A bulk donor with spin–orbit coupling along one axis, in a Zeeman field

In effective atomic units, H = ½p² + 0.2σ_yp_z − ½σ_z − 1/r, with Pauli matrices σ. Enclose E, the lowest level with L_z = m = 0 and even parity under z → −z combined with σ_z, in the 3D continuum.

Bounds are rounded outwards (lower ones down, upper ones up), and each ε up to which W ≥ 0 is proved is rounded down. Gaps and percentages come from the printed numbers.

Without the attraction, H₀ has the lowest band ½p² − √((0.2p_z)² + 0.5²). At its minimum the spin lies along the field, and the energy is E₀ = −0.5.

Absorbing the coupling into a matrix gauge field costs at most 0.04/2, so the diamagnetic inequality gives E ≥ −0.5 − 0.02 − 0.5 = −1.02. Giving 0.46p² to the attraction puts its lowest level in this sector, n = 1, at −0.5/0.92. Then the band of H₀ − 0.46p² starts at −0.5. Together, E ≥ −1.0435. From above, the trial function e^(−λr) with nℓ, spin = 1s, ↑ has ⟨H⟩ = 0.5λ² − λ − 0.5, and λ = 1 gives E ≤ −1.

To prove E ≥ ε, show that H − ε has no negative eigenvalue. For a share t of the kinetic energy, write H − ε = [t(p² + λ²)/2 − 1/r] + W. The bracket is diagonal in the Sturmians, which are Coulomb functions with the common exponent λ and ⟨1/r⟩ = 1. Its entries are tλn − 1, with n = radial nodes + ℓ + 1, so only the first few are negative. If W ≥ 0, then W ≥ WP(PWP)⁻¹PW for any projector P (Aronszajn), and with P on a few Sturmians that leaves a finite matrix. For one function φ, with w = ⟨s, Wφ⟩ on each Sturmian s, the determinant changes sign, so that one negative eigenvalue is lifted, if ⟨φ, Wφ⟩ + Σw²/(tλn − 1) < 0. Sturmians left out of a table have w = 0.

Take t = 0.85, λ = 1.1 and ε = −1.018. Then the band of H₀ − 0.425p² starts at −0.5. That is at least ε + tλ²/2 = −0.50375, so W ≥ 0. For the single Sturmian φ with nℓ, spin = 1s, ↑,
  Wφ = [0.165/r + 0.413 + 0.2σ_yp_z − ½σ_z]φ.
The table has each operator's element between s and φ at λ = 1. By scaling, w is their sum with the weights 0.413/1.1 ≈ 0.37545, 0.2 and −0.5/1.1 ≈ −0.45455, plus 0.165 for s = φ.
s (nℓ, spin) | overlap | σ_yp_z | σ_z | w | tλn − 1 | w²/(tλn − 1)
1s, ↑ | 1 | 0 | 1 | 0.08590 | −0.065 | −0.1135
2s, ↑ | −√2/2 | 0 | −√2/2 | 0.05593 | 0.87 | 0.003596
2p, ↓ | 0 | −√2/2 | 0 | −0.1414 | 0.87 | 0.02298
The last column and ⟨φ, Wφ⟩ = 0.08590 add up to −0.0010 < 0. That lifts the bracket's only negative entry, so E ≥ −1.018.

A mixture φ = Σ c·s does better, at t = 0.7, λ = 1.2 and ε = −1.008. Then the band of H₀ − 0.35p² starts at −0.5. That covers ε + tλ²/2 = −0.504. With ⟨X⟩ for ⟨s, Xφ⟩ at λ = 1.2,
  w = ⟨s, Wφ⟩ = 0.36·n·c + 0.288⟨1⟩ + 0.2⟨σ_yp_z⟩ − 0.5⟨σ_z⟩.
s (nℓ, spin) | c | ⟨1⟩ | ⟨σ_yp_z⟩ | ⟨σ_z⟩ | w | tλn − 1 | w²/(tλn − 1)
1s, ↑ | 20 | 17.845 | −0.70711 | 17.845 | 3.275 | −0.16 | −67.04
2s, ↑ | −2 | −15.12 | 0 | −15.12 | 1.765 | 0.68 | 4.581
2p, ↓ | 1 | 1.6667 | −14.142 | −1.6667 | −0.7950 | 0.68 | 0.9294
3s, ↑ | 0 | 2.041 | 0.4082 | 2.041 | −0.3511 | 1.52 | 0.081
3p, ↓ | 0 | −0.8333 | 2.000 | 0.8333 | −0.2566 | 1.52 | 0.043
3d, ↑ | 0 | 0 | 1.155 | 0 | 0.2310 | 1.52 | 0.035
Here Σ cw = 61.18 and the last column sums to −61.37. Their total is negative, so E ≥ −1.008.

Now P takes all Sturmians with n ≤ N. The upper bound is Rayleigh–Ritz's in the same shells, with its own λ, and both are checked in interval arithmetic.
N | functions | λ | t | lower | upper | gap/binding | seconds, given λ
1 | 1 | 1.1 | 0.85 | −1.018 | −1.0000 | 0.035 | 0.008
2 | 3 | 1.2 | 0.7 | −1.00741 | −1.00701 | 7.9e-4 | 0.009
3 | 6 | 1.2 | 0.7 | −1.0072908 | −1.0072763 | 2.9e-5 | 0.009
5 | 15 | 1.2 | 0.7 | −1.0072850567 | −1.0072850482 | 1.7e-8 | 0.009
The binding energy obeys 0.5072850482 ≤ E₀ − E ≤ 0.5072850567, and relative gaps use its lower end. The earlier lower bounds fall short of the best upper one by 2.5% (diamagnetic inequality), 7.1% (shared kinetic energy), 2.1% (one-function projection) and 0.14% (mixture).

Perturbation theory from −1/2 adds −0.5 at first order, and −0.02 (ℓ = 1) at second order. Its total, −1.0200, is below the best lower bound by 2.5% of the binding energy.

At N = 3 and λ = 1.2, a small t leaves more Sturmians with tλn < 1, and a large t makes W ≥ 0 fail sooner:
t | 1/(tλ) | W ≥ 0 is proved up to ε = | lower
0.07 | 11.9 | −0.5504 | none found
0.2 | 4.17 | −0.6440 | none found
0.4 | 2.08 | −0.7880 | −1.007317
0.7 | 1.19 | −1.0040 | −1.0072908
0.84 | 0.992 | −1.1048 | −1.1049

The best Ritz function's moments (uncertified), with the first trial's in brackets, are ⟨1/r⟩ ≈ 1.01 (1.00), ⟨r⟩ ≈ 1.48 (1.50), ⟨σ_yp_z⟩ ≈ −0.0738 (0) and ⟨σ_z⟩ ≈ 0.991 (1.00). The weights of ℓ = 0, 1 and 2 are 0.9955, 0.0044 and 9.0e-5.

Varying a factor on the coupling, which leaves E₀ the same:
factor | binding at least | at most
0.3 | 0.50064 | 0.50065
0.7 | 0.50353 | 0.50355
1 | 0.50728 | 0.50729
1.4 | 0.51445 | 0.51448

The sector's lowest level of H + gσ_z is concave in g, and its slope is the mean ⟨σ_z⟩. So the chords between lower bounds at ±g and E ≤ −1.0072850482 enclose that mean.
g | lower at g | lower at −g | mean ≥ | ≤
0.1 | −0.9082983807 | −1.1065001575 | 0.9898 | 0.9922
0.01 | −0.9973746193 | −1.0171977395 | 0.99104 | 0.99127
0.002 | −1.0053027868 | −1.0092674164 | 0.991130 | 0.991185